The three lowest ³D° levels of Be²⁺, with the nucleus screened at κ = 0.006

Two electrons move in continuous space around a fixed nucleus of charge 4. In atomic units,
H = p₁²/2 + p₂²/2 − 4exp(−0.006r₁)/r₁ − 4exp(−0.006r₂)/r₂ + 1/r₁₂.
The ³D° sector has L = 2, odd parity and antisymmetry in the positions of 1 and 2. It has no s orbitals, so its continuum starts at E∞, the screened 2p energy of Be³⁺. Enclose its lowest levels E₁ ≤ E₂ ≤ E₃, relative to the binding energies Bₖ = E∞ − Eₖ, taking the bound on E₄ from a homotopy.

Bounds and the final ranges are rounded outwards (lower ends down, upper ends up), but Ritz values along the path to the nearest. Gaps, shortfalls and margins come from the printed numbers, unless stated otherwise.

The start. Dropping 1/r₁₂ leaves H(0), two electrons in −4exp(−0.006r)/r. Counting nodes in interval arithmetic gives −1.976089732 ≤ E∞ ≤ −1.976089731. Every other orbital with l ≥ 1 lies above −0.87, and twice that exceeds E∞, so below E∞ one electron stays in 2p. Screening raises a level by between 0 and 0.024:
orbital | Coulomb | screened ≥ | Coulomb + 0.024
3d | −0.88889 | −0.86509 | −0.86489
4d | −0.50000 | −0.47638 | −0.47600
5d | −0.32000 | −0.29662 | −0.29600
6d | −0.22222 | −0.19913 | −0.19822
7d | −0.16327 | −0.14049 | −0.13927
8d | −0.12500 | −0.10261 | −0.10100
9d | −0.09877 | −0.07678 | −0.07477
10d | −0.08000 | −0.05846 | −0.05600
11d | −0.06612 | −0.04507 | −0.04212
12d | −0.05556 | −0.03502 | −0.03156
13d | −0.04734 | −0.02734 | −0.02334
Adding E∞, the lowest ³D° levels of H(0) are at least −2.8412 (2p3d), −2.4525 (2p4d), −2.2728 (2p5d), −2.1753 (2p6d), −2.1166 (2p7d), −2.0787 (2p8d), −2.0529 (2p9d), −2.0346 (2p10d), −2.0212 (2p11d), −2.0112 (2p12d) and −2.0035 (2p13d).

The homotopy. H(t) = H(0) + t/r₁₂ increases with t, so a lower bound on a level holds for all later t. Each step picks a t at which level j is still under the known bound ρ on level j + 1, and bounds level j by Temple's inequality, Eⱼ ≥ ⟨H⟩ − σ²/(ρ − ⟨H⟩), for a function of 183 terms with variance σ². It starts from H(0)'s level 7, and rounds each bound down:
t | known | ⟨H(t)⟩ | σ² | new
0.445 | E₇ ≥ −2.0529 | −2.05315 | 1.13e-7 | E₆ ≥ −2.0537
0.88 | E₆ ≥ −2.0537 | −2.05416 | 2.47e-7 | E₅ ≥ −2.0547
1 | E₅ ≥ −2.0547 | −2.08024 | 3.63e-7 | E₄ ≥ −2.0803
So the index falls from 7 to 4, and that level's Ritz value at t = 1 is −2.0802.

The lowest Ritz values along the path, in the homotopy's space of 183 terms:
t | E₁ | E₂ | E₃ | E₄ | E₅
0 | −2.8412 | −2.4525 | −2.2727 | −2.1752 | −2.1166
0.25 | −2.7395 | −2.3946 | −2.2354 | −2.1492 | −2.0974
0.5 | −2.6435 | −2.3400 | −2.2002 | −2.1247 | −2.0794
0.75 | −2.5531 | −2.2886 | −2.1672 | −2.1017 | −2.0625
1 | −2.4686 | −2.2405 | −2.1363 | −2.0802 | −2.0468

Temple and Lehmann. Take the bound on E₄ as ρ = −2.0803. No level lies between E₃ and ρ, so (H − E₃)(H + 2.0803) ≥ 0. Any ψ with ⟨H⟩ < −2.0803 and variance σ² then gives E₃ ≥ ⟨H⟩ − σ²/(−2.0803 − ⟨H⟩). Temple's bound uses the third Rayleigh–Ritz function, and Lehmann's the function that maximizes the right-hand side, among
ψ = [Aw₂P(Ω) + Aw₁P(Ω − 2)] exp(−2r₁ − 0.78r₂) + Aw₂P(Ω − 2) exp(−3r₁ − 3r₂) − (1 ↔ 2),
where wⱼ = xⱼ + iyⱼ, A = w₁z₂ − z₁w₂, and each P(n) is any polynomial of degree n in r₁, r₂, r₁₂ (absent for n < 0). The table gives the Ritz upper bound, that function's variance, the two lower bounds, and the gap from Lehmann to Ritz.
Ω | terms | Ritz | σ² | Temple | Lehmann | gap/B₃ | seconds
1 | 4 | −0.85 | 1.22 | – | – | – | 0.1
2 | 12 | −2.096 | 0.0278 | −3.9 | −2.25 | 0.96 | 0.4
3 | 28 | −2.132 | 0.00403 | −2.210 | −2.149 | 0.11 | 0.7
4 | 55 | −2.1359 | 6.29e-4 | −2.148 | −2.1371 | 0.0075 | 1
5 | 96 | −2.136291 | 4.91e-5 | −2.13717 | −2.136364 | 4.6e-4 | 3
6 | 154 | −2.1363099 | 3.22e-6 | −2.136368 | −2.1363143 | 2.7e-5 | 5
Up to Ω = 1 the Ritz value exceeds −2.0803, so no lower bound is given. Interval arithmetic certifies −2.1363143 ≤ E₃ ≤ −2.1363099, and the upper bound gives the scale B₃ ≈ 0.1602.

A certificate of 10 terms:
ψ = (1 + 0.2r₁₂ − 0.15r₂² − 0.073r₂r₁₂ + 0.018r₂³ + 0.0059r₂²r₁₂) Aw₂ exp(−2r₁ − 0.78r₂) + (0.13 − 0.024r₂) Aw₁ exp(−2r₁ − 0.78r₂) + (2r₂ + 1.7r₁) Aw₂ exp(−3r₁ − 3r₂) − (1 ↔ 2)
has ⟨H⟩ ≈ −2.1314 and σ² ≈ 0.00119. Subtracting 0.00119/0.0511 gives E₃ ≥ −2.155, which is 0.12 B₃ short of the upper bound. Refitting without each term in turn, with unrounded coefficients, multiplies the shortfall by 5.3, 3.0, 6.2, 2.6, 6.7, 2.1, 1.4, 1.2, 1.4, 1.3.

Uncertified moments of three trial functions for E₃, where a cusp is the mean logarithmic slope of ψ/A at contact:
function | Ritz, Ω = 2 | Lehmann, Ω = 2 (mostly level 2) | Ritz, Ω = 6
⟨r₁⟩ = ⟨r₂⟩ | 4.225 | 4.442 | 6.270
⟨r₁₂⟩ | 7.330 | 7.754 | 11.38
⟨1/r₁₂⟩ | 0.2222 | 0.1559 | 0.1189
cusp in r₁ (Kato's value: −2) | −1.966 | −2.004 | −2.000

Level 2. The lower bound on E₃, rounded down, now serves as ρ = −2.137, with
ψ = [Aw₂P(Ω) + Aw₁P(Ω − 2)] exp(−2r₁ − 0.98r₂) + Aw₂P(Ω − 2) exp(−3r₁ − 3r₂) − (1 ↔ 2).
Ω | terms | Ritz | σ² | Temple | Lehmann | gap/B₂ | seconds
1 | 4 | −2.1967 | 0.02465 | −2.61 | −2.48 | 1.1 | 0.09
2 | 12 | −2.2366 | 0.00410 | −2.278 | −2.253 | 0.062 | 0.3
3 | 28 | −2.24028 | 5.11e-4 | −2.2453 | −2.24126 | 0.0037 | 0.6
4 | 55 | −2.240520 | 3.29e-5 | −2.24084 | −2.240598 | 3.0e-4 | 1
5 | 96 | −2.2405296 | 1.89e-6 | −2.240548 | −2.2405352 | 2.1e-5 | 2
6 | 154 | −2.24052992 | 7.68e-8 | −2.24053067 | −2.24053026 | 1.3e-6 | 6
So −2.24053026 ≤ E₂ ≤ −2.24052992, and the upper bound gives the scale B₂ ≈ 0.2644.

A certificate of 9 terms:
ψ = (1 − 0.146r₂ + 0.0723r₁₂ − 0.0529r₁r₂ − 0.0165r₂r₁₂ + 0.0511r₁r₁₂ − 0.00858r₂³ + 0.0124r₁r₂² − 0.012r₁r₂r₁₂) Aw₂ exp(−2r₁ − 0.98r₂) − (1 ↔ 2)
has ⟨H⟩ ≈ −2.23905 and σ² ≈ 6.75e-4. Subtracting 6.75e-4/0.10205 gives E₂ ≥ −2.2457, which is 0.020 B₂ short of the upper bound. Refitted without each term in turn, the shortfall grows by factors of 11, 2.2, 1.7, 1.9, 1.5, 1.9, 9.5, 1.7, 1.7.

Where the slack in E₂ is. By quadrature, each range of the larger distance holds these shares of the Ritz function's probability and variance:
max(r₁, r₂) | probability at Ω = 5 | σ² at Ω = 2 | σ² at Ω = 5
below 0.5 | < 0.1% | 6.9% | 22.0%
0.5 to 2 | 5.3% | 58.5% | 46.3%
2 to 7 | 44.4% | 26.6% | 22.9%
7 to 20 | 50.3% | 8.0% | 8.7%
above 20 | < 0.1% | < 0.1% | 0.1%

Level 1. The lower bound on E₂, rounded down, now serves as ρ = −2.241, with
ψ = [Aw₂P(Ω) + Aw₁P(Ω − 2)] exp(−2r₁ − 1.3r₂) + Aw₂P(Ω − 2) exp(−3r₁ − 3r₂) − (1 ↔ 2).
Ω | terms | Ritz | σ² | Temple | Lehmann | gap/B₁ | seconds
0 | 1 | −2.43 | 0.0342 | −2.62 | −2.62 | 0.39 | 0.06
1 | 4 | −2.465 | 0.00434 | −2.485 | −2.479 | 0.028 | 0.09
2 | 12 | −2.46851 | 2.78e-4 | −2.4698 | −2.46898 | 9.5e-4 | 0.4
3 | 28 | −2.468610 | 2.54e-5 | −2.46873 | −2.468669 | 1.2e-4 | 0.7
4 | 55 | −2.4686138 | 2.27e-6 | −2.4686238 | −2.4686210 | 1.5e-5 | 1
5 | 96 | −2.46861398 | 2.57e-7 | −2.4686152 | −2.46861479 | 1.6e-6 | 3
So −2.46861479 ≤ E₁ ≤ −2.46861398, and the upper bound gives the scale B₁ ≈ 0.4925.

A certificate of 8 terms:
ψ = (1 + 0.016r₂ + 0.19r₁₂ + 0.076r₂² − 0.044r₁r₂ + 0.043r₁r₁₂ − 0.028r₁₂² + 0.0018r₁₂³) Aw₂ exp(−2r₁ − 1.3r₂) − (1 ↔ 2)
has ⟨H⟩ ≈ −2.468375 and σ² ≈ 9.58e-5. Subtracting 9.58e-5/0.227375 gives E₁ ≥ −2.46880, which is 3.8e-4 B₁ short of the upper bound. Refitted without each term in turn, the shortfall grows by factors of 260, 1.1, 25, 25, 13, 14, 5.3, 2.3.

What mattered for E₁. With the space at Ω = 4 restricted in one way at a time, the unrounded bounds lie this far from the unrounded Ritz value at Ω = 5, in units of B₁:
restriction | terms | Ritz above | Lehmann below
full space | 55 | 3.3e-7 | 1.4e-5
without exp(−3r₁ − 3r₂) | 45 | 8.9e-7 | 3.2e-5
no r₁₂ in P | 27 | 0.0053 | 0.024
even powers of r₁₂ in P | 36 | 3.4e-4 | 0.0082
P linear in r₁₂ | 43 | 3.3e-5 | 8.8e-4
P quadratic in r₁₂ | 51 | 8.2e-7 | 3.7e-5
only the factor Aw₂ | 45 | 4.9e-7 | 2.0e-5

What the starting level buys:
start at t = 0 | steps in t | E₄ ≥ | margin over E₃'s upper bound, in B₃
E₄ ≥ −2.1753 | none | −2.1753 | too low
E₅ ≥ −2.1166 | 0.58 | −2.1178 | 0.12
E₆ ≥ −2.0787 | 0.505, 1 | −2.081 | 0.35
E₇ ≥ −2.0529 | 0.445, 0.88, 1 | −2.0803 | 0.35
E₈ ≥ −2.0346 | 0.395, 0.785, 1, 1 | −2.0803 | 0.35
E₉ ≥ −2.0212 | 0.355, 0.705, 1, 1, 1 | −2.0803 | 0.35
E₁₀ ≥ −2.0112 | 0.32, 0.635, 0.955, 1, 1, 1 | −2.0803 | 0.35
E₁₁ ≥ −2.0035 | 0.29, 0.58, 0.87, 1, 1, 1, 1 | −2.0803 | 0.35

What follows. One unit of energy is about 27.211 eV, and the approximate values come from the lower ends. The last 2 columns show how far each lower bound falls short of the best upper one, divided by that level's scale.
k | Bₖ | ≈ Bₖ in eV | H(0) | Lehmann
1 | 0.49252424 to 0.49252506 | 13.4 | 0.76 | 1.6e-6
2 | 0.26444018 to 0.26444053 | 7.20 | 0.80 | 1.3e-6
3 | 0.1602201 to 0.1602246 | 4.36 | 0.85 | 2.7e-5
The fourth ³D° level is bound by at most 0.11.